Two-dimensional H⁻ in a trap, antisymmetric: a moment bootstrap for the energy, and which identities to add

Electrons 1 and 2 move in the xy plane around a fixed nucleus of charge 1. Their distances from it are a and b, and from each other u, and ∇ acts on the coordinates of both. A harmonic trap of frequency 0.15 pulls both towards the nucleus. E is the lowest level with orbital angular momentum 0 whose spatial wave function is antisymmetric in 1 and 2 and even under y → −y. In atomic units
  H = −∇²/2 + V, with V = −1/a − 1/b + 1/u + 9a²/800 + 9b²/800.
A large variational calculation gives E ≈ −1.72416 (computed). The task is to prove a lower bound without a basis set.

Use Hylleraas's coordinates s = a + b, t = a − b and u. Let p = ab, and let c = (a² + b² − u²)/(2ab) be the cosine of the angle at the nucleus. So V = 1/u − s/p + 9s²/1600 + 9t²/1600, and the configurations are |t| ≤ u ≤ s. The lowest state is unique and has no nodes beyond those that its symmetry forces, so it is χ times a function of s, t and u that is even in t, where χ = st. As ∇²χ = 0, ∇²(χf) = χΔf, where Δf = ∇²f + 2∇χ·∇f/χ. Then
  |∇s|² = 2, |∇t|² = 2, |∇u|² = 2, ∇s·∇t = 0, ∇s·∇u = s(1 − c)/u, ∇t·∇u = t(1 + c)/u, Δs = 4/s + s/p, Δt = 4/t − t/p, Δu = 6/u.

Let ψ be the lowest state, ⟨X⟩ the mean of X with weight |ψ|², and g = ∇ ln(ψ/χ). For any function f, ⟨f(H − E)⟩ = 0, which after integrating by parts reads
  ⟨f|g|²/2 + f(V − E) − Δf/4⟩ = 0.
For any vector field Y, integrating by parts gives
  ⟨Y·g + div Y/2⟩ = 0,
where div includes the weight |χ|², so that div(h∇v) = ∇h·∇v + hΔv. Here Y and ∇f must stay bounded near the charges, have no jumps, and grow at most like a power, so that no boundary term is left. The bootstrap keeps a few of these identities, forgets that they come from a wave function, and allows any probability distribution of the configuration and of g that satisfies them. The bound is the lowest energy of any allowed distribution. An identity that this distribution already satisfies can't improve it alone. One that it violates may not either, if other distributions tie with it. To prove a bound, add the identities with multipliers, so that f and Y become sums, and κ multiplies the virial theorem, ⟨|g|²/2 − V′/2⟩ = 0, where V′ is the derivative of V with respect to a dilation, which multiplies each term by its degree in length. Completing the square in g gives
  ⟨f(V − E) − κV′/2 − Δf/4 + div Y/2 − |Y|²/(2(f + κ))⟩ ≤ 0, provided that f ≥ 0 and f + κ ≥ 0.
So if the function in these brackets is nowhere negative with E₀ in place of E, then (E − E₀)⟨f⟩ ≥ 0, and E ≥ E₀. “Proved” means that this was verified rigorously for all configurations by Bernstein subdivision. Proved bounds are rounded down, and the gaps and their percentages come from the bounds and E as printed. Limits are for ε → 0⁺, and a vanishing probability can still add to a mean that is large there. The distributions are rounded, so they meet even the kept identities only to within about 3% of their terms.

Each round scans a list of 25 simple identities for single additions, taking each f with its matching Y. It also looks for groups, by adding all the identities up to some degree and, if they gain, dropping the least useful in turn. It sets aside additions that gain too little, are numerically doubtful, or would bring more than 8 new identities or 20 in all. Of the rest it keeps the one with the largest estimate of ln(old gap/new gap)/(n + 1), even if another has a better bound. Here n is the number of identities added, and the gap is to the computed E. Any other additions shown are picked afterwards, and only if their bounds are worse and don't nearly tie. The tests on the distributions also come afterwards, and play no part in the choice.

Start with (1) and (2):
  (1) f = 1: ⟨|g|²⟩/2 + ⟨1/u⟩ − ⟨s/p⟩ + 9⟨s²⟩/1600 + 9⟨t²⟩/1600 − E = 0.
  (2) Y = ∇s: ⟨∇s·g⟩ + 2⟨1/s⟩ + ⟨s/p⟩/2 = 0.
With f = 1 and Y = 2∇s, E ≥ −3.02 is proved, which leaves a gap of 1.3 to the computed E.
The allowed distribution with the lowest energy is about this one (computed), which no wave function has:
  probability 1 at s = 8, t = 0, u = 8 (in line on opposite sides of the nucleus), with g = −2∇s
  probability 3.5ε at s = 2 + ε, t = 2, u = 2 (electron 2 at the nucleus, in line on the same side of the nucleus), with g = −2∇s

Round 1. Some of the candidate identities, tested on this distribution with E = −3.02:
  (3) f = s: ⟨s|g|²⟩/2 − ⟨1/s⟩ + ⟨s/u⟩ − ⟨s/p⟩/4 − ⟨s²/p⟩ + 9⟨s³⟩/1600 + 9⟨st²⟩/1600 − E⟨s⟩ = 0.
    Here the left side is 32.0 − 0.1 + 1.0 − 1.9 − 18.0 + 2.9 + 0 + 24.2 ≈ 40.1.
  (4) Y = s∇s: ⟨s∇s·g⟩ + 3 + ⟨s²/p⟩/2 = 0.
    Here the left side is −32.0 + 3.0 + 9.0 ≈ −20.0.
  (5) Y = t∇t: ⟨t∇t·g⟩ + 3 − ⟨t²/p⟩/2 = 0.
    Here the left side is 0 + 3.00 − 7.00 ≈ −4.00.
  (6) Y = ∇u: ⟨∇u·g⟩ + 3⟨1/u⟩ = 0.
    Here the left side is −4.00 + 0.38 ≈ −3.62.
Adding identities to those kept so far would give (computed):
  (3) and (4): no gain (meaning under about 1% of what is left to gain)
  (3) and (5): E ≥ −1.99
  (6): E ≥ −2.85
Keep (3) and (5). Leaving one of them out would give, for example (computed):
  (3) alone: no gain
  (5) alone: no gain
With f = 1 + 0.1s and Y = 2.05∇s − 0.21t∇t, E ≥ −2 is proved, which leaves a gap of 0.28.
The allowed distribution with the lowest energy is about this one (computed), which no wave function has:
  probability 1 at s = 3.6, t = 3.12, u = 3.6 (in line on opposite sides of the nucleus), with g = −1.51∇s + 0.482∇t
  probability 0.21ε² at s = ε + ε², t = ε, u = ε (both at the nucleus, in line on the same side of the nucleus), with g = −2.05∇s

Round 2. Some of the candidate identities, tested on this distribution with E = −2:
  (7) Y = u²∇s: ⟨u²∇s·g⟩ + ⟨s(1 − c)⟩ + 2⟨u²/s⟩ + ⟨su²/p⟩/2 = 0.
    Here the left side is −39.1 + 7.2 + 7.2 + 28.9 ≈ 4.2.
  (6) as above.
    Here the left side is −3.02 + 0.83 ≈ −2.19.
  (8) f = u: ⟨u|g|²⟩/2 − 3⟨1/u⟩/2 + 1 − ⟨su/p⟩ + 9⟨s²u⟩/1600 + 9⟨t²u⟩/1600 − E⟨u⟩ = 0.
    Here the left side is 9.0 − 0.4 + 1.0 − 16.1 + 0.3 + 0.2 + 7.2 ≈ 1.2.
  (9) The virial theorem, from ⟨[H, G]⟩ = 0 for the generator G of dilations: ⟨|g|²⟩/2 + ⟨1/u⟩/2 − ⟨s/p⟩/2 − 9⟨s²⟩/1600 − 9⟨t²⟩/1600 = 0.
    Here the left side is 2.51 + 0.14 − 2.44 − 0.07 − 0.05 ≈ 0.09.
  (10) Y = u∇u: ⟨u∇u·g⟩ + 4 = 0.
    Here the left side is −10.9 + 4.0 ≈ −6.9.
  (11) Y = u∇s: ⟨u∇s·g⟩ + ⟨s(1 − c)/u⟩/2 + 2⟨u/s⟩ + ⟨su/p⟩/2 = 0.
    Here the left side is −10.9 + 1.0 + 2.0 + 8.0 ≈ 0.1.
Adding identities to those kept so far would give (computed):
  (7): E ≥ −1.973
  (9): no gain
  (10): E ≥ −1.977
  (6): E ≥ −1.975
  (6), (8) and (11): E ≥ −1.846
Keep (6), (8) and (11). Leaving one of them out would give, for example (computed):
  (6) and (8) alone: E ≥ −1.938
  (6) and (11) alone: E ≥ −1.961
With f = 1 + 0.3s + 2.3u and Y = (2.15 + 3.6u)∇s − 1.65t∇t + 0.82∇u, E ≥ −1.848 is proved, which leaves a gap of 0.12.
The allowed distribution with the lowest energy is about this one (computed), which no wave function has:
  probability 0.55 at s = 3.79, t = 3.42, u = 3.79 (in line on opposite sides of the nucleus), with g = −1.46∇s + 0.52∇t − 0.076∇u
  probability 0.45 at s = 3.7, t = 2.8, u = 2.8 (in line on the same side of the nucleus), with g = −1.43∇s + 0.54∇t − 0.096∇u
  probability 0.27ε² at s = ε + ε², t = ε, u = ε (both at the nucleus, in line on the same side of the nucleus), with g = −2.15∇s − 0.82∇u
  probability 0.13ε² at s = ε + ε², t = 0, u = ε² (both at the nucleus, in the same direction from the nucleus), with g = −2.15∇s − 0.82∇u

Round 3. Some of the candidate identities, tested on this distribution with E = −1.848:
  (12) Y = s²∇s: ⟨s²∇s·g⟩ + 4⟨s⟩ + ⟨s³/p⟩/2 = 0.
    Here the left side is −41.9 + 15.0 + 30.2 ≈ 3.3.
  (4) as above.
    Here the left side is −11.2 + 3.0 + 8.0 ≈ −0.2.
  (13) Y = s∇u: ⟨s∇u·g⟩ + ⟨s(7 − c)/u⟩/2 = 0.
    Here the left side is −4.93 + 3.98 ≈ −0.95.
  (14) f = s²: ⟨s²|g|²⟩/2 − 3 + ⟨s²/u⟩ − ⟨s²/p⟩/2 − ⟨s³/p⟩ + 9⟨s⁴⟩/1600 + 9⟨s²t²⟩/1600 − E⟨s²⟩ = 0.
    Here the left side is 34.6 − 3.0 + 4.3 − 8.0 − 60.5 + 1.1 + 0.8 + 26.0 ≈ −4.7.
Adding identities to those kept so far would give (computed):
  (4): no gain
  (13): E ≥ −1.844
  (12) and (14): E ≥ −1.807
Keep (12) and (14). Leaving one of them out would give, for example (computed):
  (12) alone: E ≥ −1.836
  (14) alone: no gain
With f = 1 + 0.313s + 1.43u + 0.25s² and Y = (2.19 + 2u + 0.5s²)∇s − 1.8t∇t + 0.4∇u, E ≥ −1.81 is proved, which leaves a gap of 0.086.
The allowed distribution with the lowest energy is about this one (computed), which no wave function has:
  probability 0.547 at s = 3.28, t = 2.93, u = 3.28 (in line on opposite sides of the nucleus), with g = −1.5∇s + 0.561∇t − 0.043∇u
  probability 0.41 at s = 4.01, t = 3.33, u = 3.33 (in line on the same side of the nucleus), with g = −1.53∇s + 0.543∇t − 0.036∇u
  probability 0.023 at s = 1.8, t = 1.2, u = 1.2 (in line on the same side of the nucleus), with g = −1.52∇s + 0.528∇t − 0.098∇u
  probability 0.02 at s = 9, t = 0, u = 5 (67° apart as seen from the nucleus), with g = −1.69∇s − 0.013∇u
  probability 0.13ε² at s = ε + ε², t = ε, u = ε (both at the nucleus, in line on the same side of the nucleus), with g = −2.19∇s − 0.4∇u
  probability 0.11ε² at s = ε + ε², t = 0, u = ε² (both at the nucleus, in the same direction from the nucleus), with g = −2.19∇s − 0.4∇u

Round 4. Some of the candidate identities, tested on this distribution with E = −1.81:
  (15) f = t²: ⟨t²|g|²⟩/2 − 3 + ⟨t²/u⟩ + ⟨t²/p⟩/2 − ⟨st²/p⟩ + 9⟨s²t²⟩/1600 + 9⟨t⁴⟩/1600 − E⟨t²⟩ = 0.
    Here the left side is 24.6 − 3.0 + 2.8 + 6.2 − 43.1 + 0.7 + 0.5 + 16.8 ≈ 5.5.
  (9) as above.
    Here the left side is 2.65 + 0.21 − 2.49 − 0.08 − 0.05 ≈ 0.24.
  (16) Y = t²∇s: ⟨t²∇s·g⟩ + 2⟨t²/s⟩ + ⟨st²/p⟩/2 = 0.
    Here the left side is −28.5 + 5.2 + 21.5 ≈ −1.8.
  (17) f = su: ⟨su|g|²⟩/2 + ⟨s(c − 4)/u⟩/2 − ⟨u/s⟩ + ⟨s⟩ − ⟨su/p⟩/4 − ⟨s²u/p⟩ + 9⟨s³u⟩/1600 + 9⟨st²u⟩/1600 − E⟨su⟩ = 0.
    Here the left side is 32.8 − 2.2 − 0.9 + 3.7 − 3.8 − 53.7 + 1.3 + 0.6 + 22.3 ≈ 0.1.
  (18) Y = su∇s: ⟨su∇s·g⟩ + ⟨s²(1 − c)/u⟩/2 + 3⟨u⟩ + ⟨s²u/p⟩/2 = 0.
    Here the left side is −38.1 + 1.9 + 9.9 + 26.9 ≈ 0.6.
  (10) as above.
    Here the left side is −4.32 + 4.00 ≈ −0.32.
  (19) Y = s²∇u: ⟨s²∇u·g⟩ + ⟨s²(4 − c)/u⟩ = 0.
    Here the left side is −14.5 + 16.3 ≈ 1.8.
Adding identities to those kept so far would give (computed):
  (9): E ≥ −1.792
  (17) and (18): E ≥ −1.806
  (15) and (16): E ≥ −1.771
  (10): no gain
  (19): no gain
Keep (15) and (16). Leaving one of them out would give, for example (computed):
  (15) alone: E ≥ −1.803
  (16) alone: no gain
With f = 1 + 0.356s + 0.58u + 0.028s² + 0.182t² and Y = (2.2 + 0.8u + 0.1s² + 0.32t²)∇s − 0.92t∇t + 0.134∇u, E ≥ −1.773 is proved, which leaves a gap of 0.049.
The allowed distribution with the lowest energy is left out, because once rounded it would make an addition that gains look useless.

Round 5. Some of the candidate identities:
  (20) Y = st∇t: ⟨st∇t·g⟩ + 3⟨s⟩ − ⟨st²/p⟩/2 = 0.
  (21) f = u²: ⟨u²|g|²⟩/2 − 4 + ⟨u⟩ − ⟨su²/p⟩ + 9⟨s²u²⟩/1600 + 9⟨t²u²⟩/1600 − E⟨u²⟩ = 0.
Adding identities to those kept so far would give (computed):
  (4): E ≥ −1.769
  (7): E ≥ −1.765
  (9) and (20): E ≥ −1.759
  (20): E ≥ −1.764
  (7) and (21): E ≥ −1.764
  (9): E ≥ −1.768
Keep (9) and (20). With f = 1 + 0.498s + 0.75u + 0.16s² + 0.28t², Y = (3.25 + u + 0.35s² + 0.46t²)∇s + (−1.376t − 0.07st)∇t + 0.14∇u and κ = 1, E ≥ −1.76 is proved, which leaves a gap of 0.036.
One more round was tried, but did not end in a better proved bound.

With 13 identities, the gap is 2.8% of the first one.